Blume–Emery–Griffiths model on the ruby lattice, with J₁, J₂, J₃, K₁ and D

The infinite ruby lattice has sites (−1,−1), (2,−1), (1,1), (3,1), (−1,2), (1,3), repeated with periods (5,0) and (0,5), with metric R² = x² + xy + y². Each site has a spin S = 0 or ±1, and H = Σ J SᵢSⱼ + Σ K Sᵢ²Sⱼ² + Σ D Sᵢ², counting each pair once, with couplings labelled by symmetry class.

class | R² | example | pairs per site
1 | 3 | (2,−1) to (1,1) | 1
2 | 4 | (1,1) to (3,1) | 1
3 | 7 | (4,−1) to (1,1) | 1

Bound the ground-state energy per site, E₀, for (J₁, J₂, J₃, K₁, D) = (−6, 1, 1, 3, 2), (6, 4, 1, 1, 6), (10, 6, 2, 10, 3) and (10, 5, 2, 10, −1).

With spatial averages Q = ⟨S²⟩, C = ⟨SᵢSⱼ⟩ and X = ⟨Sᵢ²Sⱼ²⟩, the energy per site is E = J₁C₁ + J₂C₂ + J₃C₃ + K₁X₁ + DQ. An inequality that holds in every state of a small cluster can be averaged over all the cluster's symmetry images. That makes it a linear constraint on these moments in any configuration, periodic or not. Below, a, b, c, … are the values on a cluster's sites, in order, and brackets give the classes of their pairs. Each step adds a constraint that the last optimum violates, and minimizes E again. The steps were picked from a wider search, with the final certificate known.

For (−6, 1, 1, 3, 2), E = 2Q − 6C₁ + C₂ + C₃ + 3X₁. Term by term, E ≥ −8 at the moments (Q, C₁, C₂, C₃, X₁) = (0, 1, −1, −1, 0).
On the pair a (2,−1), b (1,1) [in class 1], the integer N = b−a has ⟨N⟩ = 0 and ⟨N²⟩ = 2Q − 2C₁, so N(N−1) ≥ 0 gives L₁ = Q − C₁ ≥ 0. It was −1 at the last optimum; now linear programming gives E ≥ −6 at (1, 1, −1, −1, 0).
On the sites of L₁, −ab + a²b² ≥ 0 in all 3² states, so L₂ = −C₁ + X₁ ≥ 0. It was −1; now E ≥ −3 at (1, 1, −1, −1, 1).
On the equilateral triangle a (1,1), b (3,1), c (1,3) [all pairs in class 2], ab + ac + bc ≥ −1 in all 3³ states, so L₃ = 1 + 3C₂ ≥ 0. It was −2; now E ≥ −7/3 at (1, 1, −1/3, −1, 1).
On (2,−1), (1,1), (3,1) [ab in class 1; bc in 2; ac in 3], a² + b² − ab + ac − bc − a²b² ≥ 0 in all 3³ states, so L₄ = 2Q − C₁ − C₂ + C₃ − X₁ ≥ 0. It was −2/3; now E ≥ −5/3 at (1, 1, −1/3, −1/3, 1).
The certificate is E + 5/3 = 4L₂ + (2/3)L₃ + L₄ + (1 − C₁), in which no term is negative. From above, a search of periodic cells suggests S = −1 where y ≡ 1, 2, 8, 9 mod 10; otherwise S = +1 (12-site cell). Per cell SᵢSⱼ sums to 12 over 12, −4 over 12 and −4 over 12 pairs, which matches the optimum, so E₀ = −5/3.
Relative to the ordering energy (a uniformly random configuration’s energy minus this one’s), 8/3 + 5/3 = 13/3, the gap went 146%, 100%, 31%, 15%, 0, and dropping one constraint reopens it to 85% (L₂), 31% (L₃) or 15% (L₄). For general couplings the multipliers are D − 2J₃ on L₁, J₃ + K₁ on L₂, (J₂ + J₃)/3 on L₃, J₃ on L₄ and −J₁ − K₁ − D on (1 − C₁). Varying J₃ alone, the proof holds for 0 ≤ J₃ ≤ 1.

For (6, 4, 1, 1, 6), E = 6Q + 6C₁ + 4C₂ + C₃ + X₁. With L₁ to L₄, E ≥ −25/3 at (0, −1, −1/3, −1, 0).
On (1,1), (3,1) [in class 2], a² + b² + 2ab ≥ 0 in all 3² states, so L₅ = Q + C₂ ≥ 0. It was −1/3; now E ≥ −7 at (0, −1, 0, −1, 0).
On the sites of L₁, ab + a²b² ≥ 0 in all 3² states, so L₆ = C₁ + X₁ ≥ 0. It was −1; now E ≥ −16/3 at (1/3, −1, −1/3, −1, 1).
On the sites of L₁, a² + b² − 2a²b² ≥ 0 in all 3² states, so L₇ = Q − X₁ ≥ 0. It was −2/3; now E ≥ −2 at (1/3, −1/3, −1/3, −1, 1/3).
On the sites of L₃, a² + b² + c² + 2ab + 2ac + 2bc ≥ 0 in all 3³ states, so L₈ = Q + 2C₂ ≥ 0. It was −1/3; now E ≥ −5/3 at (2/3, −2/3, −1/3, −1, 2/3).
On the sites of L₄, a² + b² + ab + ac + bc − a²b² ≥ 0 in all 3³ states, so L₉ = 2Q + C₁ + C₂ + C₃ − X₁ ≥ 0. It was −4/3; now E ≥ −1/3 at (2/3, −2/3, −1/3, 1/3, 2/3).
The certificate is E + 1/3 = (1/3)L₃ + 5L₆ + 3L₇ + L₈ + L₉. Take S = −1 where 4x − y ≡ 1, 9, 12, 13 mod 15; S = +1 for 3, 4, 6, 7; otherwise S = 0 (18-site cell). Per cell SᵢSⱼ sums to −12 over 18, −6 over 18 and 6 over 18 pairs, which matches the optimum, so E₀ = −1/3.
Relative to the ordering energy, 40/9 + 1/3 = 43/9, the gap went 167%, 140%, 105%, 35%, 28%, 0, and dropping one constraint reopens it to 3.5% (L₃), 98% (L₆), 24% (L₇), 7.0% (L₈) or 28% (L₉). The simpler choice of S = −1 where y ≡ 1, 4, 7, 8 mod 10; otherwise S = +1 (12-site cell) has moments (1, −1, −1/3, 1/3, 1), so the certificate's nonzero term is L₈ = 1/3, and it lies 1/3 above the lower bound.

For (10, 6, 2, 10, 3), E = 3Q + 10C₁ + 6C₂ + 2C₃ + 10X₁. With L₁ to L₉, E ≥ −2 at (2/3, 0, −1/3, −1, 0).
On the sites of L₄, 2c² + ab + 2ac + 2bc + a²b² ≥ 0 in all 3³ states, so L₁₀ = 2Q + C₁ + 2C₂ + 2C₃ + X₁ ≥ 0. It was −4/3; now E ≥ −2/3 at (2/3, −1/3, −1/3, −1/3, 1/3).
On the rectangle a (2,−1), b (4,−1), c (1,1), d (3,1), add these lines, whose means follow the arrows:
  a² + b² + c² + d² → 4Q
  2(ac + bd) → 4C₁
  2(ab + cd) → 4C₂
  2(ad + bc) → 4C₃
Over 3⁴ states the least sum is 0, so L₁₁ = Q + C₁ + C₂ + C₃ ≥ 0. It was −1/3, but (2/3, 0, −1/3, −1/3, 0) still reaches −2/3.
On the sites of L₁, −a² − b² + a²b² ≥ −1 in all 3² states, so L₁₂ = 1 − 2Q + X₁ ≥ 0. It was −1/3; now E ≥ −1/2 at (1/2, 0, −1/4, −1/4, 0).
The certificate is E + 1/2 = 8L₆ + 2L₈ + 2L₁₁ + (1/2)L₁₂ + (3/2)X₁. Take S = −1 at (3,−4), (−1,−3), (7,−1), (−2,1), (1,1), (−6,2), (4,2), (−4,6), (1,6); S = +1 at (2,−6), (1,−2), (−6,−1), (−3,−1), (4,−1), (−4,3), (1,3), (4,4), (−2,6); otherwise S = 0, with periods (10,−10), (5,10) (36-site cell). Per cell SᵢSⱼ sums to 0 over 36, −8 over 36 and −10 over 36 pairs, and the moments are (1/2, 0, −2/9, −5/18, 0), so −1/2 ≤ E₀ ≤ −7/18. The gap, 2·(1/18) = 1/9, comes from L₈ = 1/18. The search did not close it.
Relative to the ordering energy, 58/9 + 7/18 = 41/6, the gap went 24%, 4.1%, 4.1%, 1.6%, and dropping one constraint widens it to 119% (L₆), 8.9% (L₈), 4.1% (L₁₁) or 4.1% (L₁₂). The simpler choice of S = −1 at (3,−4), (1,1), (2,4), (−1,7); S = +1 at (2,−6), (1,−2), (3,1), (−1,4); otherwise S = 0, with periods (5,0), (−5,15) (18-site cell) has moments (4/9, 0, −2/9, −1/6, 0), so the certificate's nonzero terms are L₁₁ = 1/18 and L₁₂ = 1/9, and it lies 2·(1/18) + (1/2)·(1/9) = 1/6 above the lower bound.

For (10, 5, 2, 10, −1), E = −Q + 10C₁ + 5C₂ + 2C₃ + 10X₁. With L₁ to L₁₂, E ≥ −7/3 at (2/3, −1/3, −1/3, 0, 1/3).
The certificate is E + 7/3 = (1/3)L₃ + 8L₆ + L₈ + 2L₁₁ + 2L₁₂. Take S = −1 at (−1,−1), (1,1), (2,4), (3,6); S = +1 at (2,−1), (3,1), (−1,4), (1,6); otherwise S = 0, with periods (5,0), (−5,10) (12-site cell). Per cell SᵢSⱼ sums to −4 over 12, −4 over 12 and 0 over 12 pairs, which matches the optimum, so E₀ = −7/3.
Relative to the ordering energy, 34/9 + 7/3 = 55/9, dropping one constraint reopens the gap to 2.7% (L₃), 130% (L₆), 2.7% (L₈), 11% (L₁₁) or 27% (L₁₂). For general couplings the multipliers are (4J₁ + J₂ − 3J₃ − 4K₁ − 2D)/3 on L₃, J₁ − J₃ on L₆, J₃ + 2K₁ + D − 2J₁ on L₈, J₃ on L₁₁ and J₃ + K₁ − J₁ on L₁₂. Varying J₂ alone, the proof holds for J₂ ≥ 4.

The searches whose results were kept took 0.3 s.